Pairing of 14 active electrons in shells of a circular disc: quasi-spin bounds

Above five frozen levels, the model keeps seven levels at ε = 0, 0.9, 2.2, 2.6, 2.8, 4.6, 5 (in model units), with room for Ω = 2, 2, 2, 1, 2, 2, 2 time-reversed pairs. All 14 electrons are paired (seniority 0). With p_j pairs in level j, and S₊ = Σ S_j₊ creating a pair in any state,
H = 1.8 p₂ + 4.4 p₃ + 5.2 p₄ + 5.6 p₅ + 9.2 p₆ + 10 p₇ − G S₊S₋, G = 0.2.
Bound the lowest energy E in this sector.

Bounds are rounded outwards (lower ones down, upper ones up), and the terms that go into them to the safe side. Gaps come from the printed numbers, unless stated otherwise.

The levels are quasi-spins 1, 1, 1, 1/2, 1, 1, 1, with S_j₊S_j₋ = p_j(Ω_j − p_j + 1). The Fermi sea p = (2, 2, 2, 1, 0, 0, 0) gives E ≤ 17.6 − 0.2·(2·1 + 2·1 + 2·1 + 1·1) = 16.2. The total quasi-spin is ≤ 13/2, so its Casimir gives S₊S₋ ≤ 7·7 = 49 and E ≥ 17.6 − 0.2·49 = 7.8. The state φ that attains 49 fills each level to 7/13, and has energy (7/13)·67.2 − 9.8 ≤ 26.385.

Schur complement. The state φ draws 7 of 13 places without replacement, so its energy variance is (7·6/12)·[504.24/13 − (67.2/13)²] ≤ 42.2337. Orthogonal to φ the quasi-spin is ≤ 11/2, so S₊S₋ ≤ 6·6 and H ≥ 17.6 − 0.2·36 = 10.4. With φ's energy rounded down, the lower root of (26.3846 − E)(10.4 − E) = 42.2337 gives E ≥ 8.091.

Cauchy–Schwarz. Here the hole ordering S₊S₋ = S₋S₊ + 1 does better. With weights w = 0.055, 0.073, 0.138, 0.095, 0.213, 0.213, 0.213 of sum 1, S₋S₊ ≤ Σ S_j₋S_j₊/w_j, so H ≥ Σ f_j(p_j) − 0.2 with convex f_j:
f₁ = −(0.2/0.055)(p + 1)(2 − p), increments 0, 7.273
f₂ = 1.8 p − (0.2/0.073)(p + 1)(2 − p), increments 1.800, 7.279
f₃ = 4.4 p − (0.2/0.138)(p + 1)(2 − p), increments 4.400, 7.299
f₄ = 5.2 p − (0.2/0.095)(p + 1)(1 − p), increments 7.305
f₅ = 5.6 p − (0.2/0.213)(p + 1)(2 − p), increments 5.600, 7.478
f₆ = 9.2 p − (0.2/0.213)(p + 1)(2 − p), increments 9.200, 11.078
f₇ = 10 p − (0.2/0.213)(p + 1)(2 − p), increments 10.000, 11.878
The 7 smallest increments end at 7.299 (next: 7.305) and give p = (2, 2, 2, 0, 1, 0, 0), so E ≥ 0 + 3.6 + 8.8 − 2.1053 + 3.722 − 1.878 − 1.878 − 0.2 ≥ 10.060.

Two-level pieces. Write H as a sum of six pieces, each with one step of the spectrum and a share of G, so that E is at least the sum of their minima. With q pairs above level k, a piece is tridiagonal in q, for two quasi-spins that Perron–Frobenius makes maximal.
k | piece | quasi-spins | q | lowest ≥
1 | 1.8 q − 0.002 S₊S₋ | 1, 11/2 | 5 to 7 | 8.9258
2 | 2.6 q − 0.032 S₊S₋ | 2, 9/2 | 3 to 7 | 6.9598
3 | 0.8 q − 0.038 S₊S₋ | 3, 7/2 | 1 to 7 | 0.0908
4 | 0.4 q − 0.024 S₊S₋ | 7/2, 3 | 0 to 6 | −0.3411
5 | 3.6 q − 0.102 S₊S₋ | 9/2, 2 | 0 to 4 | −2.4387
6 | 0.8 q − 0.002 S₊S₋ | 11/2, 1 | 0 to 2 | −0.0704
Piece 1 has diagonal (8.926, 10.724, 12.53) and off-diagonal −0.002·(√72, √70). Shifted by −8.9258, its pivots are 0.000200, 0.358, 3.6 > 0.
Piece 2 has diagonal (7, 9.44, 12.008, 14.704, 17.528) and off-diagonal −0.032·(√96, √150, 12, √84). Shifted by −6.9598, its pivots are 0.0402, 0.0348, 0.638, 7.51, 11 > 0.
Piece 6 has diagonal (−0.07, 0.724, 1.526) and off-diagonal −0.002·(√70, √72). Shifted by 0.0704, its pivots are 0.000400, 0.0944, 1.6 > 0.
Summing all six, E ≥ 13.126.

Barta. No off-diagonal element of H is positive, so E is at least the least local energy Hψ/ψ of any ψ > 0. With the amplitude Π x_j^p_j on each placement of the 7 pairs, Hψ/ψ = Σ 2ε_j p_j − G[7 + (Σ p_j/x_j)(Σ (Ω_j − p_j) x_j)]. For x = 1, 1, 0.67, 0.44, 0.33, 0.14, 0.14, the five lowest of the 267 fillings p and the highest are
(2, 2, 0, 1, 2, 0, 0): 20 − 0.2·(7 + 12.3334·1.9) ≥ 13.913
(2, 2, 2, 0, 1, 0, 0): 18 − 0.2·(7 + 10.0154·1.33) ≥ 13.935
(2, 2, 2, 1, 0, 0, 0): 17.6 − 0.2·(7 + 9.2579·1.22) ≥ 13.941
(2, 2, 1, 0, 2, 0, 0): 19.2 − 0.2·(7 + 11.5532·1.67) ≥ 13.941
(0, 0, 0, 1, 2, 2, 2): 54.8 − 0.2·(7 + 36.9048·5.34) ≥ 13.985
(0, 2, 2, 1, 0, 0, 2): 37.6 − 0.2·(7 + 21.5436·2.94) ≥ 23.532
So E ≥ 13.913.

The projected BCS state (S₁₊ + 0.71 S₂₊ + 0.31 S₃₊ + 0.19 S₄₊ + 0.14 S₅₊ + 0.038 S₆₊ + 0.032 S₇₊)⁷|0⟩/7! has a squared norm of about 0.000339, the t⁷ coefficient of (1 + t)² (1 + 0.5041 t)² (1 + 0.0961 t)² (1 + 0.0361 t) (1 + 0.0196 t)² (1 + 0.001444 t)² (1 + 0.001024 t)². It has ⟨p⟩ ≈ 1.96, 1.92, 1.63, 0.582, 0.779, 0.0727, 0.0518 and, from unrounded values, Σ 2ε_j⟨p_j⟩ ≤ 19.20874 and ⟨S₊S₋⟩ ≥ 21.22092, so E ≤ 19.20874 − 0.2·21.22092 ≤ 14.9646. Barta's least and greatest local energies Hψ/ψ for a converged ψ > 0 (267 components, 20 ms) give 14.9313 ≤ E ≤ 14.9314, with ⟨p⟩ ≈ 1.96, 1.93, 1.63, 0.584, 0.772, 0.0718, 0.0530. That upper bound is a gain of 1.2686 on the sea, of which this projected state misses 2.6%.

The column G = 0.2 gives the gap from each lower bound above to 14.9314, as a share of that gain. The other two use their own gains, and retuned, unrounded bounds.
method | G = 0.05 | G = 0.2 | G = 0.8 | time
Casimir | 4314% | 562% | 77% | <1 ms
Schur | 7378% | 539% | 41% | <1 ms
Cauchy–Schwarz | 1800% | 384% | 118% | 60 ms
two-level pieces | 731% | 142% | 11% | 0.2 s
Barta | 216% | 80% | 7.9% | 50 ms